Ground-state phase diagram of the hard-core lattice gas on the ABC-stacked kagome lattice

The infinite ABC-stacked kagome lattice has sites (3,0,0), (1,1,0), (0,1,1), repeated with periods (2,0,1), (0,2,−1) and (−2,2,1), with metric R² = x² + xy + y² + 4z². Each site has an occupation n = 0 or 1, and H = Σ V nᵢnⱼ − Σ μ nᵢ, counting each pair once, with couplings labelled by symmetry class. No two particles may form a pair of class 1 or 2.

class | R² | example | pairs per site
1 | 3 | (3,0,0) to (1,1,0) | 2
2 | 5 | (1,1,0) to (0,1,1) | 2
3 | 8 | (−2,1,0) to (0,1,1) | 2
3′ | 8 | (0,3,0) to (0,1,1) | 1
4 | 9 | (3,0,0) to (0,3,0) | 2

Bound the ground-state energy per site, E₀, for all real V₃, V₃′, V₄ and μ.

With spatial averages θ = ⟨n⟩ and P = ⟨nᵢnⱼ⟩, the energy per site is E = −μθ + 2V₃P₃ + V₃′P₃′ + 2V₄P₄. An inequality that holds in every state of a small cluster can be averaged over all the cluster's symmetry images. That makes it a linear constraint on these moments in any configuration, periodic or not. Below, a, b, c, … are the values on a cluster's sites, in order, and brackets give the classes of their pairs.

On the pair a (0,3,0), b (0,1,1) [in class 3′], L₁ = ⟨a(1−b)⟩ = θ − P₃′ ≥ 0.
On the triangle a (−2,1,0), b (1,1,0), c (0,1,1) [bc excluded; ac in class 3; ab in 4], the integer N = b+c−a has ⟨N⟩ = θ and ⟨N²⟩ = 3θ − 2P₃ − 2P₄, so N(N−1) ≥ 0 gives L₂ = θ − P₃ − P₄ ≥ 0.
On the tetrahedron a (0,3,0), b (0,1,1), c (3,1,1), d (3,0,0) [cd excluded; ab in 3′; bc, da in 4], one of a = b, b = c, c ≠ d, d = a must fail. Their failure rates obey (2θ − 2P₃′) + 2(2θ − 2P₄) + (1 − 2θ) ≥ 1, or L₃ = 2θ − P₃′ − 2P₄ ≥ 0.
On (1,−2,0), (1,1,0), (0,1,1) [bc excluded; ab in 4; ac in a further class 5, with R² = 11], (b+c−a)(b+c−a−1) ≥ 0 gives θ − P₄ − P₅ ≥ 0. On a (2,−1,0), b (3,0,0), c (1,1,0), d (0,1,1), e (1,2,1) [ab, ac, bc, cd, ce, de excluded; ad, be in 3; ae, bd in 5], N = a+b+c+d+e has ⟨N⟩ = 5θ and ⟨N²⟩ = 5θ + 4P₃ + 4P₅, so (N−1)(N−2) ≥ 0 gives 1 − 5θ + 2P₃ + 2P₅ ≥ 0. Adding these two with weights 2 and 1 cancels P₅ and leaves L₄ = 1 − 3θ + 2P₃ − 2P₄ ≥ 0.
On (3,0,0), (0,3,0), (0,1,1) [bc in 3′; ab in 4; ac in 5], (a+b−c)(a+b−c−1) ≥ 0 gives θ − P₃′ + P₄ − P₅ ≥ 0. On a (3,0,0), b (1,1,0), c (0,1,1), d (3,1,1), e (1,2,1) [ab, ad, bc, be, ce, de excluded; ae, bd in 3; cd in 4; ac in 5], N = a+b+c+d+e has ⟨N⟩ = 5θ and ⟨N²⟩ = 5θ + 4P₃ + 2P₄ + 2P₅, so (N−1)(N−2) ≥ 0 gives 1 − 5θ + 2P₃ + P₄ + P₅ ≥ 0. Adding these two cancels P₅ and leaves L₅ = 1 − 4θ + 2P₃ − P₃′ + 2P₄ ≥ 0.
On the octahedron a (1,1,0), b (−1,2,0), c (0,3,0), d (0,1,1), e (1,2,1), f (−1,3,1) [ab, ac, ad, ae, bc, bd, bf, ce, cf, de, df, ef excluded; af, be, cd in 3′], N = a+b+c+d+e+f has ⟨N⟩ = 6θ and ⟨N²⟩ = 6θ + 6P₃′, so (N−1)(N−2) ≥ 0 gives L₆ = 1 − 6θ + 3P₃′ ≥ 0.
On a (2,−1,0), b (3,0,0), c (1,1,0), d (1,−1,1), e (0,1,1), f (1,2,1) [ab, ac, ad, bc, ce, cf, de, ef excluded; ae, cd in 3; df in 4; af, bd, be in 5], L₇ = ⟨b(1−d)(1−e) + 2(1−a)(1−c)(1−d)(1−e)(1−f)⟩ = 2 − 9θ + 4P₃ + 2P₄ ≥ 0.
On a (2,−1,0), b (3,0,0), c (1,1,0), d (−1,2,0), e (0,3,0), f (1,−1,1), g (0,1,1), k (1,2,1), add these lines, whose means follow the arrows:
  d − (a + b + c + f) → −3θ
  ag + bk + cf → 3P₃
  −eg − 2dk → −3P₃′
  2fk + ad + be → 4P₄
  bf − df → 0, in class 5
Over 33 allowed states the least sum is −1, so L₈ = 1 − 3θ + 3P₃ − 3P₃′ + 4P₄ ≥ 0.

These, with the obvious P₃ ≥ 0, P₃′ ≥ 0 and P₄ ≥ 0, enclose a polytope with 11 vertices. As E is linear, its least value at a vertex bounds E₀ from below.

vertex | k with Lₖ = 0 | θ | P₃ | P₃′ | P₄ | E
I | 1, 2, 5, 6, 8 | 1/3 | 1/3 | 1/3 | 0 | (2V₃ + V₃′ − μ)/3
II | 1, 2, 3 | 0 | 0 | 0 | 0 | 0
III | 1, 2, 3, 4, 5, 6, 7 | 1/3 | 1/6 | 1/3 | 1/6 | (V₃ + V₃′ + V₄ − μ)/3
IV | 2, 6 | 1/6 | 1/6 | 0 | 0 | (2V₃ − μ)/6
V | 1, 8 | 1/6 | 0 | 1/6 | 0 | (V₃′ − μ)/6
VI | 6 | 1/6 | 0 | 0 | 0 | −μ/6
VII | 3, 4, 6 | 2/9 | 0 | 1/9 | 1/6 | (V₃′ + 3V₄ − 2μ)/9
VIII | 5, 6, 7, 8 | 2/9 | 0 | 1/9 | 0 | (V₃′ − 2μ)/9
IX | 2, 3, 6 | 1/6 | 0 | 0 | 1/6 | (2V₄ − μ)/6
X | 1, 3, 4, 5, 7, 8 | 1/4 | 0 | 1/4 | 1/8 | (V₃′ + V₄ − μ)/4
XI | 4, 6, 7 | 1/4 | 0 | 1/6 | 1/8 | (2V₃′ + 3V₄ − 3μ)/12

Periodic structures realize these:
I: particles only where y ≡ 0 mod 2 (3-site cell, space group C2/m).
II: the empty lattice.
III: particles only where x + 2z ≡ 1 mod 4 (6-site cell, space group C2/c).
IV: particles only where x + 2z ≡ 0 mod 4 (6-site cell, space group C2/m).
V: particles only where y ≡ 0 mod 4 (6-site cell, space group P2/m).
VI: particles only at (0,1,1), with periods (2,2,0), (−2,4,0), (0,2,2) (6-site cell, space group C2/m).
VII: particles only at (1,1,0), (1,4,0), (1,4,3), (0,1,4), with periods (2,0,−2), (4,0,2), (0,6,0) (18-site cell, space group C2/m).
VIII: particles only at (1,1,0), (−1,0,1), (2,3,1), (2,1,2), with periods (4,−2,0), (0,4,−2), (2,4,2) (18-site cell, space group C2/c).
IX: particles only where 2x − z ≡ 0 mod 6 (18-site cell, space group C2/m).
X: particles only at (1,−2,0), (1,1,0), (3,−2,1), (−1,3,1), (2,3,1), (2,1,2), with periods (4,0,2), (0,4,−2), (−4,4,2) (24-site cell, space group R-3c).
XI: particles only at (1,−2,0), (1,1,0), (−1,3,1), (1,0,2), (0,3,3), (0,1,4), with periods (0,4,−2), (−4,4,2), (6,0,0) (24-site cell, space group C2/c).

As all 11 are realized, the bound is always exact. A realized vertex is a ground state wherever no adjacent vertex (in brackets) is lower, for example:
IX: μ ≥ 2V₄ (II), 2V₃ + 2V₃′ ≥ μ (III), V₃ ≥ V₄ (IV), V₄ ≤ 0 (VI), 2V₃′ ≥ μ (VII).
X: 8V₃ + V₃′ ≥ 3V₄ + μ (I), μ ≥ V₃′ + V₄ (II), 4V₃ + V₃′ + V₄ ≥ μ (III), μ ≥ V₃′ + 3V₄ (V), 3V₄ + μ ≥ 5V₃′ (VII), μ ≥ 5V₃′ + 9V₄ (VIII), V₃′ ≤ 0 (XI).
XI: 4V₃ + 2V₃′ + V₄ ≥ μ (III), 3V₄ + μ ≥ 2V₃′ (VII), μ ≥ 2V₃′ + 9V₄ (VIII), V₃′ ≥ 0 (X).

The last table starts from the box in which each moment has its own range, and admits the Lₖ by cluster size. It counts the region's vertices and those that a structure realizes. The searches whose results were kept took 0.4 s, with candidate clusters and inequalities already listed.

inequalities | vertices | realized | relative volume
none | 16 | 1 | 3190
up to 2 sites | 12 | 1 | 1600
up to 3 sites | 7 | 1 | 399
up to 4 sites | 8 | 1 | 366
up to 5 sites | 10 | 4 | 3.47
up to 6 sites | 11 | 10 | 1.02
up to 8 sites | 11 | 11 | 1.00